A lower bound on the ⁴S° energy of Ba⁴⁹⁺, starting from three moments of the distance between electrons

In Ba⁴⁹⁺, N = 7 electrons move around a fixed nucleus of charge Z = 56. In atomic units their nonrelativistic Hamiltonian is H = Σ h_i + Σ 1/r_ij, with h = −½∇² − Z/r and the second sum over the 21 pairs. We bound E, the lowest energy with total spin S = 3/2, orbital angular momentum L = 0 and odd parity, in the continuum and not just in a basis set. H conserves those and the z components of S and L, so we fix them all. States and levels of H always mean those of this sector. Working is shown rounded, but the final bounds have been verified in interval arithmetic from the exact integrals. Bounds on E are rounded outwards, and the windows between them come from the printed numbers. Some other working uses unrounded values, so its last digits may not match, and a number printed as zero may only be small.

Shells and pairs
The levels of h are −Z²/2n², which is −1568 for the K shell (1s) and −392 for the L shell (2s and 2p). Call everything orthogonal to them external, or X. There h ≥ −Z²/18 = −174.2. The lowest occupation of the shells is K²L⁵, with a one-electron energy of −(13/8)Z² = −5096. Its only ⁴S° term comes from the configuration 1s² 2s² 2p³.

The mean of any function of r₁₂ in a pair state is a combination of the direct and exchange radial integrals F^k and G^k of its k-th Legendre component. For Z = 1 these are:
integral | r₁₂ | 1/r₁₂ | 1/r₁₂²
F⁰(1s,1s) | 35/16 | 5/8 | 2/3
F⁰(1s,2s) | 1007/162 | 17/81 | 0.09007
G⁰(1s,2s) | −896/19683 | 16/729 | 512/10935
F⁰(1s,2p) | 2549/486 | 59/243 | 0.08833
G¹(1s,2p) | −896/2187 | 112/2187 | 256/3645
F⁰(2s,2s) | 2167/256 | 77/512 | 4/105
F⁰(2s,2p) | 2001/256 | 83/512 | 17/420
G¹(2s,2p) | −837/256 | 45/512 | 3/56
F⁰(2p,2p) | 1815/256 | 93/512 | 11/210
F²(2p,2p) | −165/256 | 45/512 | 2/21

They scale as 1/Z, Z and Z². Here are the pair states at Z = 56, with the mean number of pairs that the ⁴S° term has in each.
pair | number | integrals | ⟨r₁₂⟩ | ⟨1/r₁₂⟩ | ⟨1/r₁₂²⟩
1s² ¹S | 1 | F⁰ | 0.03906 | 35.00 | 2091
1s2s ¹S | 1 | F⁰ + G⁰ | 0.1102 | 12.98 | 429.3
1s2s ³S | 3 | F⁰ − G⁰ | 0.1118 | 10.52 | 135.6
1s2p ¹P° | 3/2 | F⁰ + (1/3)G¹ | 0.09122 | 14.55 | 350.4
1s2p ³P° | 9/2 | F⁰ − (1/3)G¹ | 0.09610 | 12.64 | 203.6
2s² ¹S | 1 | F⁰ | 0.1512 | 8.422 | 119.5
2s2p ¹P° | 3/2 | F⁰ + (1/3)G¹ | 0.1201 | 10.72 | 182.9
2s2p ³P° | 9/2 | F⁰ − (1/3)G¹ | 0.1590 | 7.438 | 70.93
2p² ¹S | 0 | F⁰ + (2/5)F² | 0.1220 | 12.14 | 283.7
2p² ³P | 3 | F⁰ − (1/5)F² | 0.1289 | 9.188 | 104.5
2p² ¹D | 0 | F⁰ + (1/25)F² | 0.1261 | 10.37 | 176.2
The pairs 2s² ¹S and 2p² ¹S have the same symmetry. The element between them, −G¹(2s,2p)/√3, is 0.03371 for r₁₂ and −2.842 for 1/r₁₂.

The upper bound
Summed over the pairs, the repulsion is 35.00 + 12.98 + 3·10.52 + (3/2)·14.55 + (9/2)·12.64 + 8.422 + (3/2)·10.72 + (9/2)·7.438 + 3·9.188 = 243.8, so the hydrogenic state has the energy −4852.2. With Z − q in place of Z in its orbitals, it has −(13/8)(Z² − q²) + 4.354(Z − q). That is least at q = 1.34, and gives E ≤ −4855.1. Hydrogenic orbitals with the separate charges 55.6 for 1s, 54.2 for 2s and 53.1 for 2p, made orthogonal in order of n, give E ≤ −4856.7.

A first lower bound
Bazley's inequality says that 1/r₁₂ ≥ Π(Π r₁₂ Π)⁻¹Π for any projector Π on pair states. For each pair we may choose Π according to where the other electrons are, since that commutes with everything that acts on the pair. Take Π to project on the KK, KL or LL pair states, whichever makes the number of K electrons 2. The resulting Hamiltonian conserves the occupation of the shells. With two K electrons, each pair within the K and L shells keeps a repulsion of 1/⟨r₁₂⟩. The exception is 2s² ¹S with 2p² ¹S, whose 2 × 2 matrix has to be inverted. That gives them 7.050 and 8.735, with −1.948 between them. All other pairs keep nothing.

In K²L⁵ the repulsion kept is 25.60 + 9.075 + 3·8.943 + (3/2)·10.96 + (9/2)·10.41 + 7.050 + (3/2)·8.325 + (9/2)·6.288 + 3·7.758 = 195.9, which gives an energy of −4900.1. In K²L⁴X, the K and L electrons must have spin 1 or 2. Of such terms, 1s² 2s² 2p² with 1s² 2p⁴ ³P keeps the least repulsion, 25.60 + 9.075 + 3·8.943 + 10.96 + 3·10.41 + 7.050 + 8.325 + 3·6.288 + 7.758 = 145.7 in 1s² 2s² 2p², likewise 157.1 in 1s² 2p⁴, and −1.1 between them. The lower eigenvalue of that matrix is 145.6. In the same way, each other occupation that occurs in the sector has a floor under its energy.
occupation | one-electron energy ≥ | lowest term | repulsion kept | floor
K²L⁴X | −4878.2 | 1s² 2s² 2p² with 1s² 2p⁴ ³P | 145.6 | −4732.6
K²L³X² | −4660.4 | 1s² 2s² 2p with 1s² 2p³ ²P° | 103.0 | −4557.5
KL⁵X | −3702.2 | – | 0 | −3702.2
KL⁴X² | −3484.4 | – | 0 | −3484.4
L⁶X | −2526.2 | – | 0 | −2526.2
L⁵X² | −2308.4 | – | 0 | −2308.4
Of the remaining occupations that symmetry doesn't rule out, K²L²X³ has the lowest floor, −4374.6.
Every floor is higher, so E ≥ −4900.2.

Spending the spare energy
The other occupations have energy to spare, and we can trade it for more repulsion in the lowest one. Write V = 1/r₁₂, W = Π(Π r₁₂ Π)⁻¹Π and Q = 1 − Π. Bazley's inequality loses Δ = ΠVΠ − W. For any operator Y, expanding (1 − r₁₂Y)†V(1 − r₁₂Y) ≥ 0 gives V ≥ Y + Y† − Y†r₁₂Y. With Y = (1 − τ)W + τVΠ, that is V ≥ ΠVΠ − (1 − τ)²Δ + τ(QVΠ + ΠVQ). The last term takes the pair out of Π, and we remove it by completing a square with any κ > 0:
V ≥ ΠVΠ − (1 − τ)²Δ − τ²σ²/κ − κQ, where σ² = ΠV²Π − (ΠVΠ)².
The best τ is Δκ/(Δκ + σ²), which recovers τΔ. In return, a pair that is outside Π now attracts with strength κ. We use this only where the other electrons' shells are those of K²L⁵ less a pair in Π, with its own κ and τ for KK, KL and LL pairs, and keep Bazley's inequality elsewhere.

For example, 1s2p ³P° has Δ = 12.64 − 1/0.09610 = 2.23 and σ² = 203.6 − 12.64² = 43.8. For small κ a class of pairs recovers about κΔ²/σ². Q can be divided as well. Let a pair with both electrons external pay κ′ in place of κ. If σ′² is the share of σ² that comes from such states, then σ²/κ becomes (σ² − σ′²)/κ + σ′²/κ′. Finding σ′² takes further exact integrals, beyond the three moments. Summed over the pairs:
pairs | Δ | σ² | σ′² | Δ²/σ²
KK | 9.40 | 866 | 601 | 0.10
KL | 24.1 | 740 | 274 | 0.78
LL | 14.4 | 273 | 143 | 0.76

Each other occupation pays for every pair whose removal leaves the same shells as removing a pair from K²L⁵. Its spare energy, the height of its floor above −4900.1, has to cover both that payment and the gain in the bound.
occupation | spare energy | payment
K²L⁴X | 167.5 | 2κ_KL + 4κ_LL
K²L³X² | 342.7 | κ′_LL
KL⁵X | 1198 | κ_KK + 5κ_KL
KL⁴X² | 1416 | κ′_KL
L⁶X | 2374 | 6κ_KK
L⁵X² | 2592 | κ′_KK

The occupation with the least to spare for each payment is K²L⁴X. A unit of its spare energy buys at first 0.78/2 = 0.39 from KL pairs or 0.76/4 = 0.19 from LL pairs, if κ′ = κ. It pays nothing for KK pairs, so only the other occupations limit κ_KK. We optimize the prices in several forms, to two digits, and note which occupation has the least left over.
form | κ_KK | κ_KL | κ_LL | κ′_KK | κ′_KL | κ′_LL | least left over | gain
all equal | 24 | 24 | 24 | 24 | 24 | 24 | K²L⁴X | 20.6
only KK pairs | 390 | 0 | 0 | 390 | 0 | 0 | L⁶X | 7.6
only KK and KL pairs | 390 | 71 | 0 | 390 | 71 | 0 | K²L⁴X | 24.4
only KK and LL pairs | 390 | 0 | 37 | 390 | 0 | 37 | K²L⁴X | 17.1
κ′ = κ in each class | 390 | 43 | 13 | 390 | 43 | 13 | K²L⁴X | 27.5
all free | 390 | 41 | 13 | 2500 | 1300 | 300 | K²L⁴X | 33.2

The proof
KK pairs: σ²/κ is 265/390 + 601/2500 = 0.919, so take τ = 0.91 ≈ 9.40/(9.40 + 0.919). The loss is 0.09²·9.40 + 0.91²·0.919 = 0.838.
KL pairs: σ²/κ is 466/41 + 274/1300 = 11.6, so take τ = 0.68 ≈ 24.1/(24.1 + 11.6). The loss is 0.32²·24.1 + 0.68²·11.6 = 7.82.
LL pairs: σ²/κ is 130/13 + 143/300 = 10.5, so take τ = 0.58 ≈ 14.4/(14.4 + 10.5). The loss is 0.42²·14.4 + 0.58²·10.5 = 6.07.
So K²L⁵ keeps a repulsion of 243.8 − 14.7 = 229.1, for an energy of −4866.9. After paying, the lowest other floors are −4732.6 − 2·41 − 4·13 = −4866.6 for K²L⁴X, −2526.2 − 6·390 = −4866.2 for L⁶X and −4557.5 − 300 = −4857.5 for K²L³X².

Result
−4867.0 ≤ E ≤ −4856.7. The window of 10.3 is 4.2% of the hydrogenic state's repulsion, where Bazley's inequality alone left 43.5.